Bottom of the lowest band, from local energies, in a body-centred tetragonal lattice with space group I4/mcm

A particle in the infinite continuum has H = −∇² + V, where

V = −15 C₁
C₁ = sin 2x sin y cos z − sin x sin 2y cos z

The coordinates are the phases bᵢ·r of the conventional cell's reciprocal basis, so ∇² = ∂x² + ∂y² + 0.75∂z², with energies in units of ħ²b₁²/2m. Reciprocal vectors G = (h, j, l) have integer entries with h + j + l even, and |G|² = h² + j² + 0.75l². Bound the least energy E₀, which is measured from V's mean.

Bounds are rounded outwards (lower ones down, upper ones up). Percentages come from the printed numbers.

Term by term V ≥ −(15×2) = −30, and subdividing the cell proves V ≥ v = −23.1. To improve on E₀ ≥ −23.1, write H = (∇ + ∇S)†·(∇ + ∇S) + ε, with S real and periodic. Here ε = V + ∇²S − |∇S|² is the local energy of exp(−S). The first term is nonnegative and annihilates exp(−S), so min ε ≤ E₀ ≤ max ε (Barta).

Build S from C₁. Each symmetrized wave C below has −∇²C = tC, so its coefficient in ∇Cᵢ·∇Cⱼ is that in CᵢCⱼ times (tᵢ + tⱼ − t)/2.

wave | t | size at most
C₁ | 5.75 | 2
C₂ = cos x cos y | 2 | 1
C₃ = cos 2z | 3 | 1
C₄ = cos 2x + cos 2y | 4 | 2
C₅ = cos x cos y cos 2z | 5 | 1
C₆ = cos 2x cos 2z + cos 2y cos 2z | 7 | 2
C₇ = cos 3x cos y + cos x cos 3y | 10 | 2
C₈ = cos 3x cos y cos 2z + cos x cos 3y cos 2z | 13 | 2
C₉ = cos 4x + cos 4y | 16 | 2
C₁₀ = cos 3x cos 3y | 18 | 1
C₁₁ = cos 4x cos 2z + cos 4y cos 2z | 19 | 2
C₁₂ = cos 4x cos 2y + cos 2x cos 4y | 20 | 2
C₁₃ = cos 3x cos 3y cos 2z | 21 | 1
C₁₄ = cos 4x cos 2y cos 2z + cos 2x cos 4y cos 2z | 23 | 2

C₁² = 1/4 − (1/4) C₂ + (1/4) C₃ − (1/8) C₄ − (1/4) C₅ − (1/8) C₆ + (1/4) C₇ + (1/4) C₈ − (1/8) C₉ − (1/4) C₁₀ − (1/8) C₁₁ + (1/8) C₁₂ − (1/4) C₁₃ + (1/8) C₁₄, so |∇C₁|² = 23/16 − (19/16) C₂ + (17/16) C₃ − (15/32) C₄ − (13/16) C₅ − (9/32) C₆ + (3/16) C₇ − (3/16) C₈ + (9/32) C₉ + (13/16) C₁₀ + (15/32) C₁₁ − (17/32) C₁₂ + (19/16) C₁₃ − (23/32) C₁₄

For S = s₁C₁, ε has mean −1.4375 s₁², and its terms include C₁ times −15 − 5.75 s₁.

The coefficient −60/23 would make ∇²S cancel V. Tuned for a term-by-term estimate, S = −0.45 C₁ gives
ε = −0.29109375 − 12.4125 C₁ + 0.24046875 C₂ − 0.21515625 C₃ + 0.094921875 C₄ + 0.16453125 C₅ + 0.056953125 C₆ − 0.03796875 C₇ + 0.03796875 C₈ − 0.056953125 C₉ − 0.16453125 C₁₀ − 0.094921875 C₁₁ + 0.107578125 C₁₂ − 0.24046875 C₁₃ + 0.145546875 C₁₄.
The waves add up to at most 27.12 in size, so E₀ ≥ −27.5, which is no better than v.

Tuned for the true minimum, S = −1.1 C₁ gives
ε = −1.739375 − 8.675 C₁ + 1.436875 C₂ − 1.285625 C₃ + 0.5671875 C₄ + 0.983125 C₅ + 0.3403125 C₆ − 0.226875 C₇ + 0.226875 C₈ − 0.3403125 C₉ − 0.983125 C₁₀ − 0.5671875 C₁₁ + 0.6428125 C₁₂ − 1.436875 C₁₃ + 0.8696875 C₁₄.
Subdivision proves −14.2 ≤ ε ≤ 14 everywhere.

Since min ε is concave in S, it can be maximized numerically, and then proved by subdivision. The listed waves join S in order of their terms' sizes in the last ε above. The shortfall is measured from the upper end of −10.591 ≤ E₀ ≤ −10.590, which Ritz's method and a Schur complement give in 667 fully symmetric functions (the ground state is positive, so it has that symmetry).

waves in S | rounded coefficient of C₁ | E₀ ≥ | relative shortfall | time
C₁ | −1.1 | −14.2 | 34% | 0.1 s
+ C₂, C₁₄ | −1.3 | −13.0 | 23% | 1.9 s
+ C₃, C₁₂, C₁₃ | −1.4 | −11.8 | 11% | 0.7 s
+ C₄, C₅, C₆, C₇, C₈, C₉, C₁₀, C₁₁ | −1.4 | −11.32 | 6.9% | 0.9 s

Second-order perturbation theory gives −15²×(1/4)/5.75 ≈ −9.783, which is provably too high, by about 7.6% of |E₀|.

Scale V by λ, and compare the first row's bound and relative shortfall with those of the Schur complement on the 6 functions of least t, which lowers λV among the rest to a floor proved afresh for each λ. Barta's bounds use the unrounded coefficients.

λ | E₀ at most | floor of λV | rounded coefficient in S | Barta | Schur
0.25 | −0.719 | −5.78 | −0.45 | −2.103 (192%) | −0.781 (8.6%)
1 | −10.590 | −23.1 | −1.1 | −14.2 (34%) | −17.7 (67%)
4 | −66.1 | −92.4 | −2.3 | −72.5 (9.7%) | −98.6 (49%)
16 | −316 | −370 | −4.8 | −328 (3.8%) | −430 (36%)

Barta's bound is the higher only at λ = 1, 4 and 16.